Is there a complete gap above band 1 of a hexagonal lattice with plane group p3m1?

An atom in the infinite continuum has H = −∇² + V with

V = 0.3 [sin x − sin y − sin(x − y)].

The coordinates are the phases bᵢ·r of the cell's reciprocal basis, so ∇² = ∂x² + ∂x∂y + ∂y², with energies in units of ħ²b₁²/2m. Reciprocal vectors G = (h, j) have integer entries, and |G|² = h² + hj + j². Bound Δ = min E₂(k) − max E₁(k), over the whole Brillouin zone of the primitive cell.

Bounds are rounded outwards (lower ones down, upper ones up), and squared distances are rounded up. Percentages and bounds on Δ come from the printed numbers, unless marked “before rounding” or “by slope”.

Term by term V ≥ −(0.3×3) = −0.9, and subdividing the cell proves V ≥ v = −0.78. Treated as separate oscillators (uncertified), the wells give Δ ≈ 0.88.

well at (in units of π) | per primitive cell | V | curvatures κ | quanta √(2κ) | lowest level
(4/3, 2/3) | 1 | −0.779 | 0.390, 0.390 | 0.883, 0.883 | 0.104

Symmetry and time reversal leave 1/12 of the zone, a triangle with corners Γ = (0, 0), M = (1/2, 0) and K = (1/3, 1/3), where |k|² ≤ 1/3. Plane waves up to a cutoff give upper bounds. On the rest H(k) ≥ d(G) = (|G| − |k|max)² − 0.78. If every d exceeds 0.9, subtracting Σ V|G⟩⟨G|V/(d − 0.9) over them (Schur) gives a lower matrix, whose levels below 0.9 are lower bounds at every k. Where a coarse search puts the edges, the two matrices give:

G² up to | waves | least d | E₁ at K | E₂ at M
3 | 13 | (√4 − 0.577)² − 0.78 ≈ 1.2 | [−0.059, 0.007] | [0.262, 0.306]
4 | 19 | (√7 − 0.577)² − 0.78 ≈ 3.5 | [−0.00260, −0.00203] | [0.29796, 0.29825]
13 | 55 | (√16 − 0.577)² − 0.78 ≈ 10.9 | [−0.002357, −0.002356] | [0.298086, 0.298087]

With 55 waves, the symmetry points and corners show that Δ ≤ 0.299 + 0.003 = 0.302:

k | levels for V = 0 | E₁ | E₂
Γ | 0, 1 (×6) | [−0.133, −0.132] | [0.752, 0.753]
M | 1/4 (×2) | [−0.022, −0.021] | [0.298, 0.299]
K | 1/3 (×3) | [−0.003, −0.002] | [0.310, 0.311]

In between, use that H(k) − |k|² is affine in k. Cut the domain into six cells and freeze the lowest state of each centre. Its energy is at least E₁ and convex in k, so the corners prove E₁ ≤ 0.029:

corners | top Ritz value there
Γ, (1/4, 0), (1/6, 1/6) | −0.123, −0.085, −0.068
(1/6, 1/6), (1/3, 1/12), (1/4, 1/4) | −0.068, −0.038, −0.016
(1/4, 0), M, (1/6, 1/6) | −0.081, 0.028, −0.066
(1/4, 1/4), (1/3, 1/12), K | −0.021, −0.025, 0.029
(1/3, 1/12), (5/12, 1/6), K | −0.018, −0.008, 0.022
(1/3, 1/12), M, (5/12, 1/6) | −0.027, −0.014, −0.004

For E₂, cut the domain afresh, and in each cell add to the lower matrix a large multiple of the projector on the centre's lowest state. That has rank one, so the least eigenvalue μ is still at most E₂. For any point c, μ − |k − c|² is concave in k, so its least value at the corners bounds the whole cell. With rounded entries this gives E₂ ≥ 0.269:

corners | μ there | c | squared distance to c | least difference
Γ, (1/4, 0), (1/6, 1/6) | 0.752, 0.463, 0.432 | (1/6, 1/6) | 0.084, 0.021, 0 | 0.432
(1/6, 1/6), (1/3, 1/12), K | 0.420, 0.347, 0.278 | K | 0.084, 0.063, 0 | 0.278
(1/4, 0), (1/3, 1/12), (1/6, 1/6) | 0.464, 0.341, 0.436 | (1/3, 1/12) | 0.021, 0, 0.021 | 0.341
(1/4, 0), (3/8, 0), (1/3, 1/12) | 0.460, 0.345, 0.345 | (0.35, 0.04) | 0.016, 0.002, 0.002 | 0.343
(1/3, 1/12), M, K | 0.332, 0.293, 0.290 | (0.41, 0.17) | 0.021, 0.022, 0.021 | 0.269
(3/8, 0), M, (1/3, 1/12) | 0.344, 0.282, 0.345 | M | 0.016, 0, 0.021 | 0.282

Conversely, E₁ ≥ −0.00235700 at K and E₂ ≤ 0.29808605 at M, so Δ ≤ 0.30044305. The slack is the distance to that, as a share of its size. Now bisect the worst cell repeatedly, each half keeping its parent's bound if that is better. Here the corner values and distances aren't rounded. For comparison, the last column uses only that √(E + 0.78) has slope at most 1 in k, with at least as many cells.

cells | max E₁ ≤ | min E₂ ≥ | Δ ≥ | slack | time | Δ ≥, by slope
1 + 1 | 0.089 | 0.233 | 0.144 | 52% | 7 ms | −0.905
6 + 6 | 0.029 | 0.271 | 0.242 | 19% | 61 ms | −0.229
24 + 24 | −0.00223 | 0.29779 | 0.30002 | 0.14% | 0.3 s | 0.093
100 + 100 | −0.00235698 | 0.29808604 | 0.30044302 | 1.0×10⁻⁵% | 1.1 s | 0.224

So 0.30044302 ≤ Δ ≤ 0.30044305, and the gap is complete. Before rounding, the cutoff's uncertainty in the two levels behind the upper bound makes up nearly all of this interval. Discarding the cells whose bounds rule them out puts the maximum within 0.00029 of K and the minimum within 0.00029 of M, up to symmetry, so the gap is indirect. The oscillator estimate is about 2.9 times the gap.

The same proof at other depths gives:

V scaled by | max E₁ | min E₂ | Δ
0.25 | [0.262, 0.264] | [0.279, 0.280] | [0.015, 0.018]
0.5 | [0.182, 0.183] | [0.295, 0.296] | [0.112, 0.114]
0.75 | [0.093, 0.094] | [0.300, 0.301] | [0.206, 0.208]
1 | [−0.00235700, −0.00235698] | [0.29808604, 0.29808605] | [0.30044302, 0.30044305]